Bose–Hubbard model on the triangular lattice at fixed chemical potential: moment bootstrap

Each site of the infinite triangular lattice holds any number of bosons, n = b†b. A site has 6 neighbours.
H = −Σ_⟨ij⟩ (b_i†b_j + h.c.) + (5/2) Σ n_i(n_i − 1) − (5/2) Σ n_i.
Bound e, the lowest energy per site over all particle numbers.

Bounds and proved ranges are rounded outwards (lower ends down, upper ends up). Gaps come from the rounded bounds.

For a first lower bound, dropping (b_i − b_j)†(b_i − b_j) ≥ 0 from every bond leaves (5/2)n(n − 1) − (17/2)n on each site. For n = 0, 1, 2, … this convex function starts 0, −17/2, −12, −21/2, −4, so e ≥ −12.

Trial states give the upper bounds −8.738 from a mean-field product with ⟨n⟩ = 1.96 and |⟨b⟩| = 1.35; −8.775 from a product of clusters of 4 sites.

The bootstrap works with the moments of a large periodic lattice's ground state, which stays a ground state when averaged over the space group, complex conjugation and the global phase. Let 1 be a neighbour of site 0, and average over the choices. Then
e = −(5/2)⟨n⟩ + (5/2)⟨b†²b²⟩ − 6⟨b₀†b₁⟩.
Minimizing this under constraints that the ground state obeys gives a lower bound. For any operators O, the matrix ⟨O†O′⟩ is positive (positivity), and ⟨[H, O]⟩ = 0 (stationarity). As no O can lower the energy, the matrix G(O, O′) = ½⟨O†[H, O′] + O′†[H, O]⟩ is positive too (stability). For example,
G(b, b) = (5/2)⟨n⟩ − 5⟨b†²b²⟩ + 6⟨b₀†b₁⟩
G(b†, b†) = −5/2 + (15/2)⟨n⟩ + 5⟨b†²b²⟩ − 6⟨b₀†b₁⟩
G(n, n) = 6⟨b₀†b₁⟩
G(b², b²) = −10⟨b†³b³⟩ + 12⟨b₀†²b₀b₁⟩
G(b†b², b†b²) = −(5/2)⟨b†²b²⟩ − (25/2)⟨b†³b³⟩ − 5⟨b†⁴b⁴⟩ + 12⟨b₀†²b₀b₁⟩ + 6⟨b₀†³b₀²b₁⟩
G(b†², b†²) = 60⟨n⟩ + 60⟨b†²b²⟩ + 10⟨b†³b³⟩ − 24⟨b₀†b₁⟩ − 12⟨b₀†²b₀b₁⟩
G(b, b†b²) = −(5/2)⟨b†²b²⟩ − 5⟨b†³b³⟩ + 6⟨b₀†²b₀b₁⟩

The first rung is positivity for the operators 1, b₀², b₀³, and b, b† and n on site 0 and its 6 neighbours. Later rungs add stationarity and stability, which grow with the moments in use, and these groups of operators with their adjoints (not counting any that the first rung has):
hops (12 operators): b_i†b_j, n_j on bonds at site 0
far (24 operators): b within two steps
cubics (62 operators): b_i, n_i b_i, n_i b_j, b_i†b_j² on the hops' bonds
pairs (25 operators): b_i², b_i b_j there
quartics (37 operators): b_i†²b_i², b_i†²b_i b_j, n_i n_j there
integers: ⟨O†(n₀ − m)(n₀ − m − 1)O′⟩ is positive, for m = 0…3 and O of degree 2 or less
Each dual certificate is checked in interval arithmetic. Its residual is controlled by a priori bounds ⟨b†ᵏbᵏ⟩ ≤ 2.7, 4.6, 7.0, 13, … for k = 1, 2, …, which follow from G(bᵏ, bᵏ) ≥ 0.

Each row keeps the earlier constraints. Where there was a choice, the first column shows the gap that each candidate would leave, and the best was taken. Gaps to −8.775 are relative to the size of the best trial state's hopping energy, which is 10.9.
gap if added | added | moments | largest matrix | e ≥ | gap | seconds (other candidates excluded)
– | first rung | 9 | 8 | −12.101 | 31% | 0.04
– | stationarity and stability | 14 | 8 | −12.101 | 31% | 0.03
hops 5.2%, far 31%, cubics 7.7%, pairs 31%, quartics 22%, integers 30% | hops | 61 | 20 | −9.346 | 5.2% | 0.09
far 5.2%, cubics 3.5%, pairs 3.9%, quartics 3.1%, integers 5.2% | quartics | 168 | 57 | −9.116 | 3.1% | 0.3
far 3.1%, cubics 2.8%, pairs 3.1%, integers 3.0% | cubics | 406 | 57 | −9.080 | 2.8% | 1
far 2.0%, pairs 2.8%, integers 2.8% | far | 527 | 57 | −8.998 | 2.0% | 3
pairs 2.0%, integers 2.0% | pairs | 527 | 57 | −8.997 | 2.0% | 3
– | integers | 527 | 57 | −8.997 | 2.0% | 3
The last rung has 51 stationarity equations. Its gap is 4.0% without stability, 3.5%* without quartics, 3.0% without cubics, 2.8% without hops, 2.8% without far, 2.1% without stationarity and still 2.0% without pairs or without integers. An asterisk means that the solver stalled short of the optimum, and the entry is the best that was certified with those constraints or some of them.

Some optimal moments of the first and last rungs follow. They are uncertified, and quantities at an optimum use their unrounded values. Extremizing a moment on the last rung, with the energy held below the best trial state's, proves a range for it. A dash marks a first-rung moment that isn't in e.
moment | first rung | last rung | proved range
⟨n⟩ | 2.20 | 1.98 | 1.89 to 2.04
⟨b†²b²⟩ | 2.64 | 2.81 | 2.55 to 3.01
⟨b₀†b₁⟩ | 2.20 | 1.85 | 1.73 to 1.90
⟨n₀n₁⟩ | – | 3.80 | 3.49 to 4.04
⟨b†³b³⟩ | – | 2.76 | 2.35 to 3.05
At the last optimum, G(b, b†b²)² ≤ G(b, b) G(b†b², b†b²) reads 2.32² ≤ 1.97 × 7.79. The bounds leave open whether the density is exactly 2. In all, −8.997 ≤ e ≤ −8.775. Fitted to the last rung's moments, the operator A ≈ b₀ + 0.36n₀b₀ − 0.25 Σ_j b_j + 0.016n₀ Σ_j b_j − 0.026 Σ_j n_j b_j has ⟨A†A⟩ = 0.0012 before rounding, against 2.0 for its first term alone, so its square is a nearly tight constraint.

With stationarity, stability, hops, quartics and cubics added, at other chemical potentials:
coefficient of Σ n | e ≥ | trial state's e | ⟨n⟩
0 | −4.78 | −4.52 | 1.30 to 1.54
−5/4 | −6.77 | −6.47 | 1.57 to 1.81
−15/4 | −11.73 | −11.39 | 2.10 to 2.33
−5 | −14.69 | −14.32 | 2.36 to 2.58